A moment hierarchy for spins 3/2 on a truncated dodecahedron

All 60 sites have spin s = 3/2. H = Σ J Sᵢ·Sⱼ over 90 bonds:
J = 1 on the path 1–2–…–60, 1–3, 1–60, 2–50, 4–6, 5–26, 7–9, 8–47, 10–12, 11–23, 13–15, 14–44, 16–18, 17–38, 19–21, 20–32, 22–24, 25–27, 28–30, 29–59, 31–33, 34–36, 35–56, 37–39, 40–42, 41–53, 43–45, 46–48, 49–51, 52–54, 55–57, 58–60
It has 1.3×10³⁶ states and 120 site symmetries. Enclose its ground-state energy E₀.

Bounds are rounded outwards (lower ones down, upper ones up). Gaps and percentages come from the printed bounds.

Luttinger–Tisza. The matrix J has det(x − J) = x¹⁰(x + 2)¹¹(x − 3)(x² − x − 4)⁵(x² − x − 3)⁴(x² − x − 1)⁴(x⁴ − 2x³ − 5x² + 6x + 4)³. Its lowest eigenvalue is −2 (11-fold), so J + μ ⪰ 0 for μ = 2. Then H + ½Σ μSᵢ² is a sum of squares, and E₀ ≥ −½Σ μ s(s+1) = −½(60×2×3.75) ≥ −225.00. With s² instead, unentangled states have ⟨H⟩ ≥ −135.00.

Or split H into solvable pieces and their symmetry images, and add up the minima. S(A) sums the spins on the sites A:
  0.5 S(1,2,3)² ≥ 0.5×(1/2)×(3/2) = 0.375 [20 images]
  S₁·S₆₀ ≥ −(3/2)×(3/2 + 1) = −3.75 [30 images]
Subtract the squares' s(s+1) terms, 30×3.75 = 112.5. So E₀ ≥ 20×0.375 − 30×3.75 − 112.5 = −217.5. Luttinger–Tisza's optimum would make 0.5 S(1,2,3)² ≈ 0.00, below its minimum.

Matrix-product states of spin 0 keeping 10, 30, 100 and 300 multiplets (380 s) certify E₀ ≤ −151.57, −159.90, −164.77 and −167.26. From below, minimize ⟨H⟩ over moments that obey ⟨O†O⟩ ≥ 0 for O in a growing span of operators, and two commutator conditions that any ground state meets. Quadratics are Sᵢ·Sⱼ, Sᵢ×Sⱼ and the symmetric traceless tensors SᵢᵃSⱼᵇ (also with i = j). Gaps are relative to the best trial energy, −167.26:
  the identity and the 60 spins, which is Luttinger–Tisza with the best μ (23 moments, <0.1 s): E₀ ≥ −225.00, gap 35%
  + quadratics on the 90 bonds (229 moments, 0.4 s): E₀ ≥ −180.67, gap 8.0%
  + quadratics on 210 pairs within distance 2 (742 moments, 4 s): E₀ ≥ −178.67, gap 6.8%
  + quadratics on 390 pairs within distance 3 (2092 moments, 22 s): E₀ ≥ −178.37, gap 6.6%
  + ⟨[H, Sᵢ·Sⱼ×Sₖ]⟩ = 0 on connected sites (2092 moments, 19 s): E₀ ≥ −178.36, gap 6.6%
  + ⟨[O†, [H, O]]⟩ ≥ 0 on bonds (2092 moments, 23 s): E₀ ≥ −178.13, gap 6.5%
  + Sᵢ(Sⱼ·Sₖ) and Sᵢ·Sⱼ×Sₖ on connected sites (4306 moments, 96 s): E₀ ≥ −174.70, gap 4.4%
So −2.912 ≤ E₀/60 ≤ −2.787. Entanglement gains at least −135 + 167.26 = 32.26, and the enclosure's width, 7.44, is 23% of that.

The quadratics gain 46.63 in reaching −178.37. That bound falls to −180.48 (5% of the gain lost) without Sᵢ·Sⱼ, falls to −210.88 (70% of the gain lost) without Sᵢ×Sⱼ and barely changes without the tensors.

Uncertified mean ⟨Sᵢ·Sⱼ⟩ in the last relaxation (trial state in brackets), for 870 of the 1770 pairs:
  distance 1: −1.42 (−1.40) on 60 pairs like 1–2, −2.97 (−2.78) on 30 pairs like 1–60
  distance 2: 1.02 (0.94) on 120 pairs like 1–4
  distance 3: −0.65 (−0.64) on 60 pairs like 1–5, −0.23 (−0.14) on 60 pairs like 1–6, −0.96 (−0.84) on 60 pairs like 1–29
  distance 4: 0.21 (0.10) on 120 pairs like 1–7
  distance 5: 0.005 (−0.02) on 120 pairs like 1–8
  distance 6: 0.17 (0.02) on 120 pairs like 1–10
  distance 7: −0.08 (−0.24) on 120 pairs like 1–11
The pieces' gap of 30% arises as the trial state's unrounded correlations give 0.5 S(1,2,3)² ≈ 1.4 against 0.375 and S₁·S₆₀ ≈ −2.78 against −3.75.

With ⟨H⟩ at most the trial energy, quadratics and commutators certify that in any ground state ⟨Sᵢ·Sⱼ⟩, averaged over the 60 pairs like 1–2, is in [−1.64, −1.11], out of [−3.75, 2.25]. Likewise S(S+1) ≤ 270.7, so the total spin is at most 15.